A sum of squares for free fermions on a sawtooth ring of three triangles

The c are fermion operators, and n = c†c. There are N particles. Enclose the lowest eigenvalue E₀ of
  (a) H = (c†₁c₂ + c†₁c₃ + c†₁c₅ + c†₁c₆ + c†₂c₃ + c†₃c₄ + c†₃c₅ + c†₄c₅ + c†₅c₆ + h.c.); N = 4
  (b) H = −n₂ − n₄ − n₆ − (3c†₁c₂ + 3c†₁c₃ + 3c†₁c₅ + 3c†₁c₆ + 3c†₂c₃ + 3c†₃c₄ + 3c†₃c₅ + 3c†₄c₅ + 3c†₅c₆ + h.c.); N = 2

Bounds are rounded outwards (lower ones down, upper ones up). Unless stated otherwise, percentages come from the rounded numbers as printed.

(a) The aim is to write the energy as a constant plus squares A†A, whose means cannot be negative. H is unchanged by complex conjugation and the site permutations (1 3 5)(2 4 6) and (1 3)(4 6). Average the ground state over the group that these generate, and write ≃ between operators that then have equal means. Then H ≃ 12c†₁c₂ + 6c†₁c₃. Take
  A₁ = 2c₁ + c₂ + 4c₃ + 2c₄ + 3c₅ + 2c₆
    A₁†A₁ = 4n₁ + n₂ + 16n₃ + 4n₄ + 9n₅ + 4n₆ + (2c†₁c₂ + 8c†₁c₃ + 4c†₁c₄ + 6c†₁c₅ + 4c†₁c₆ + 4c†₂c₃ + 2c†₂c₄ + 3c†₂c₅ + 2c†₂c₆ + 8c†₃c₄ + 12c†₃c₅ + 8c†₃c₆ + 6c†₄c₅ + 4c†₄c₆ + 6c†₅c₆ + h.c.) ≃ 29n₁ + 9n₂ + 60c†₁c₂ + 52c†₁c₃ + 30c†₁c₄ + 16c†₂c₄
  A₂ = 2c†₁ − c†₂ + 4c†₄ − 7c†₅ + 4c†₆
    A₂†A₂ = 86 − 4n₁ − n₂ − 16n₄ − 49n₅ − 16n₆ + (2c†₁c₂ − 8c†₁c₄ + 14c†₁c₅ − 8c†₁c₆ + 4c†₂c₄ − 7c†₂c₅ + 4c†₂c₆ + 28c†₄c₅ − 16c†₄c₆ + 28c†₅c₆ + h.c.) ≃ 86 − 53n₁ − 33n₂ + 100c†₁c₂ + 28c†₁c₃ − 30c†₁c₄ − 16c†₂c₄
  (Σn − 4) ≃ −4 + 3n₁ + 3n₂, whose mean is 0
Let W = 3A₁†A₁ + 3A₂†A₂ + 24(Σn − 4), and compare it with the energy term by term:
operator | coefficient in W | in 40H
c†₁c₂ | 3·60 + 3·100 = 480 | 480
c†₁c₃ | 3·52 + 3·28 = 240 | 240
n₁ | 3·29 + 3·(−53) + 24·3 = 0 | 0
c†₁c₄ | 3·30 + 3·(−30) = 0 | 0
n₂ | 3·9 + 3·(−33) + 24·3 = 0 | 0
c†₂c₄ | 3·16 + 3·(−16) = 0 | 0
1 | 3·86 + 24·(−4) = 162 | 0
So 40H ≃ W − 162. As ⟨W⟩ ≥ 0, E₀ ≥ −4.05.

For an upper bound, take the state (unnormalized; a ket lists its sites' occupations, and its own creation operators stand in the order of those sites):
  4|111100⟩ − 5|111010⟩ + 4|111001⟩ + 7|110110⟩ − 5|110101⟩ − |110011⟩ − 5|101110⟩ + 3|101101⟩ + 4|011110⟩ − 4|011011⟩ + 5|010111⟩ − 3|001111⟩ on sites 1, 2, 3, 4, 5 and 6, with ⟨c†₁c₂⟩ = −5/58, ⟨c†₁c₃⟩ = ⟨c†₃c₅⟩ = −4/29, ⟨c†₁c₅⟩ = −33/116, ⟨c†₁c₆⟩ = ⟨c†₅c₆⟩ = −35/116, ⟨c†₂c₃⟩ = −65/232, ⟨c†₃c₄⟩ = −75/232, ⟨c†₄c₅⟩ = −15/232
This gives 2·(−5/58) + 4·(−4/29) + 2·(−33/116) + 4·(−35/116) + 2·(−65/232) + 2·(−75/232) + 2·(−15/232) = −445/116 from the hopping. So ⟨H⟩ = −445/116 ≤ −3.8362.

Hence −4.05 ≤ E₀ ≤ −3.8362, a gap of 5.6% of the energy that the trial state gains by hopping (3.836). Numerically (uncertified) E₀ ≈ −3.8541, so the lower bound has 92% of the slack. Of the unrounded lower bound's slack in the ground state, in shares rounded to add up, the squares in turn hold 85%, 15%.

(b) Average as before. Then H ≃ −3n₂ − 36c†₁c₂ − 18c†₁c₃. Take
  A₁ = 8c₁ − 4c₂ − 2c₃ + c₄ − 4c₆
    A₁†A₁ = 64n₁ + 16n₂ + 4n₃ + n₄ + 16n₆ − (32c†₁c₂ + 16c†₁c₃ − 8c†₁c₄ + 32c†₁c₆ − 8c†₂c₃ + 4c†₂c₄ − 16c†₂c₆ + 2c†₃c₄ − 8c†₃c₆ + 4c†₄c₆ + h.c.) ≃ 68n₁ + 33n₂ − 116c†₁c₂ − 32c†₁c₃ + 32c†₁c₄ + 16c†₂c₄
  A₂ = 6c†₁ + 4c†₂ + 7c†₃ + 4c†₄ + 6c†₅ + 2c†₆
    A₂†A₂ = 157 − 36n₁ − 16n₂ − 49n₃ − 16n₄ − 36n₅ − 4n₆ − (24c†₁c₂ + 42c†₁c₃ + 24c†₁c₄ + 36c†₁c₅ + 12c†₁c₆ + 28c†₂c₃ + 16c†₂c₄ + 24c†₂c₅ + 8c†₂c₆ + 28c†₃c₄ + 42c†₃c₅ + 14c†₃c₆ + 24c†₄c₅ + 8c†₄c₆ + 12c†₅c₆ + h.c.) ≃ 157 − 121n₁ − 36n₂ − 256c†₁c₂ − 240c†₁c₃ − 124c†₁c₄ − 64c†₂c₄
  (Σn − 2) ≃ −2 + 3n₁ + 3n₂, whose mean is 0
Let W = 4A₁†A₁ + A₂†A₂ − 52(Σn − 2):
operator | in W | in 20H
c†₁c₂ | 4·(−116) − 256 = −720 | −720
c†₁c₃ | 4·(−32) − 240 = −368 | −360
n₂ | 4·33 − 36 − 52·3 = −60 | −60
n₁ | 4·68 − 121 − 52·3 = −5 | 0
c†₁c₄ | 4·32 − 124 = 4 | 0
c†₂c₄ | 4·16 − 64 = 0 | 0
1 | 157 − 52·(−2) = 261 | 0
So 20H ≃ W − 261 + 5n₁ + 8c†₁c₃ − 4c†₁c₄. As ⟨W⟩ ≥ 0 and products of n's have means in [0, 1] and the other terms in [−½, ½], E₀ ≥ (−261 − 4 − 2)/20 = −13.35.

For an upper bound, fill the orthogonal orbitals (2, 3, 0, −3, −2, 0) and (3, 2, 3, 2, 3, 2). Then γᵢⱼ = ⟨c†ᵢcⱼ⟩ is the sum of vᵢvⱼ/|v|² over the orbitals v, so γ₁₁ = γ₅₅ = γ₁₂ = γ₄₅ = 5/13, γ₂₂ = γ₄₄ = 35/78, γ₃₃ = γ₁₃ = γ₃₅ = 3/13, γ₆₆ = 4/39, γ₁₅ = 1/13, γ₁₆ = γ₂₃ = γ₃₄ = γ₅₆ = 2/13. This gives −12·(5/13) − 12·(3/13) − 6·(1/13) − 24·(2/13) = −150/13 from the hopping and −2·(35/78) − 4/39 = −1 from the site terms. So ⟨H⟩ = −163/13 ≤ −12.5384.

Hence −13.35 ≤ E₀ ≤ −12.5384, a gap of 7.0% of the energy that the trial state gains by hopping (11.538). Numerically E₀ ≈ −12.6056, so the lower bound has 92% of the slack. The squares hold 17%, 22%, and the leftover terms 61%.